Lower bounds from smaller clusters, for charges (−1, +4, −1, −1, −1) of masses (10, 1.5, 1.5, 1.5, 1)

Five point charges move in continuous three-dimensional space, with H = Σ pᵢ²/2mᵢ + Σᵢ<ⱼ qᵢqⱼ/rᵢⱼ and ħ = 1. Particles 1 to 5 have charges −1, +4, −1, −1, −1 and masses 10, 1.5, 1.5, 1.5, 1. E is the bottom of the spectrum, at zero total momentum, with identical particles symmetric in space. Labels such as 12 name groups of particles. Bound E by splitting H.

Bounds are rounded outwards (lower ones down, upper ones up). Gaps, and percentages of them, come from the printed numbers.

If H is split into pieces, E is at least the sum of their ground energies. An attraction −g/r with kinetic energy νk²/2, where the momentum k is conjugate to the separation, has the ground energy −g²/(2ν). An isolated pair has ν = 1/mᵢ + 1/mⱼ:
attracting pairs | g | ν | energy alone
12 | 4 | 23/30 | −10.43
23, 24 | 4 | 4/3 | −6
25 | 4 | 5/3 | −4.8

Drop the repulsions (13, 14, 15, 34, 35, 45) and divide each particle's kinetic energy equally among its attractions. Rounded down, the pairs get ν₁₂ = 4/15; ν₂₃ = ν₂₄ = 5/6; ν₂₅ = 7/6, so E ≥ −½[16/(4/15) + 2 × 16/(5/6) + 16/(7/6)] ≥ −56.058. Better, particle 2 gives 0.9 to 12, 0.05 to 23 and 0.05 to 24. Then ν₁₂ = ν₂₃ = ν₂₄ = 0.7; ν₂₅ = 1, and E ≥ −½[3 × 16/0.7 + 16/1] ≥ −42.286.

At zero total momentum p₁ can be eliminated, and any combination Σcₙpₙ with cⱼ − cᵢ = 1 (and c₁ = 0) is conjugate to the separation of i and j. A semidefinite program picks
k₁₂ = p₂ + 0.426p₃ + 0.426p₄ + 0.401p₅, ν₁₂ = 0.643
k₂₃ = −0.215p₂ + 0.785p₃ − 0.01p₄ − 0.002p₅, ν₂₃ = 1.052
k₂₄ = −0.215p₂ − 0.01p₃ + 0.785p₄ − 0.002p₅, ν₂₄ = 1.052
k₂₅ = −0.138p₂ − 0.007p₃ − 0.007p₄ + 0.862p₅, ν₂₅ = 1.34
To three decimals, Σνk² is 0.766p₂² + 0.765p₃² + 0.765p₄² + 1.099p₅² + 0.2p₂·p₃ + 0.2p₂·p₄ + 0.199p₂·p₅ + 0.2p₃·p₄ + 0.2p₃·p₅ + 0.2p₄·p₅, and twice the kinetic energy is 0.767p₂² + 0.767p₃² + 0.767p₄² + 1.1p₅² + 0.2p₂·p₃ + 0.2p₂·p₄ + 0.2p₂·p₅ + 0.2p₃·p₄ + 0.2p₃·p₅ + 0.2p₄·p₅. Unrounded, the latter minus the former is positive semidefinite. So E ≥ −½[16/0.643 + 2 × 16/1.052 + 16/1.34] ≥ −33.621.

A triple can also keep part of a repulsion. Each takes a positive part of the kinetic form, which fixes its three ν (rounded here, with their shares of the isolated values; the rest of each is spent in triples that lack that pair). Its energy is at least inf (hφ)/φ for its Hamiltonian h and any φ > 0 (Barta). Here log φ is a polynomial of 255 terms in compactified distances, and Bernstein expansions verify the infimum. With optimized shares:
123 (and likewise 124): potential −1.58/r₁₂ − 1.72/r₂₃ + 1/r₁₃, with ν₁₂ = 0.2906 (38%), ν₂₃ = 0.5115 (38%), ν₁₃ = 0.1885 (25%). Its pair 12 alone would have −4.295, and the triple is above −5.3915.
125: potential −0.84/r₁₂ − 1.4/r₂₅ + 1/r₁₅, with ν₁₂ = 0.1516 (20%), ν₂₅ = 0.4572 (27%), ν₁₅ = 0.1934 (18%). Its pair 12 alone would have −2.327, and the triple is above −2.7244.
234: potential −1.28/r₂₃ − 1.28/r₂₄ + 1/r₃₄, with ν₂₃ = 0.3813 (29%), ν₂₄ = 0.3813 (29%), ν₃₄ = 0.3282 (25%). Its pair 23 alone would have −2.148, and the triple is above −2.6132.
235 (and likewise 245): potential −1/r₂₃ − 1.3/r₂₅ + 1/r₃₅, with ν₂₃ = 0.3102 (23%), ν₂₅ = 0.5006 (30%), ν₃₅ = 0.4149 (25%). Its pair 25 alone would have −1.688, and the triple is above −1.8867.
So E ≥ −2 × 5.3915 − 2.7244 − 2.6132 − 2 × 1.8867 ≥ −19.894.

From above, 300 correlated Gaussians give E ≤ −19.102, in ball arithmetic. Relative to that energy:
pieces | E ≥ | gap | seconds
pairs, equal shares | −56.058 | 193% | –
pairs, tuned shares | −42.286 | 121% | –
pairs, mixed momenta | −33.621 | 76% | 0.04
triples | −19.894 | 4.1% | 140
Thus −19.894 ≤ E ≤ −19.102, from the row for triples. Triples close 95% of the gap that pairs leave.

The rest is uncertified. The triples' own trial energies add up to −19.796, so up to about 12% of their gap comes from bounding them, and the rest from the splitting. With the repulsions dropped, the best triples would give about −33.0. In the Gaussian state the repulsion is 4.66 (13, 14), 1.48 (15), 1.59 (34) and 2.30 (35, 45), or 69% of the pairs' gap of 14.519. Each triple's mean in that state exceeds its bound. The last column is the loss, relative to |E|, of the best splitting without that triple and its copies.
triple | mean | excess, over all copies | loss without it
123 (×2) | −5.2323 | 0.3184 | 29%
125 | −2.6040 | 0.1204 | 9.9%
234 | −2.4745 | 0.1387 | 8.6%
235 (×2) | −1.7796 | 0.2142 | 14%

The relaxations' optimal ⟨1/r⟩, beside the Gaussian state's:
pairs | coupling | pairs' optimum | triples' optimum | Gaussians
12 | −4 | 6.22 | 5.4 | 5.38
13, 14 | +1 | dropped | 2.2 | 2.33
15 | +1 | dropped | 1.5 | 1.48
23, 24 | −4 | 3.80 | 2.6 | 2.56
25 | −4 | 2.99 | 1.7 | 1.56
34 | +1 | dropped | 1.4 | 1.59
35, 45 | +1 | dropped | 1.1 | 1.15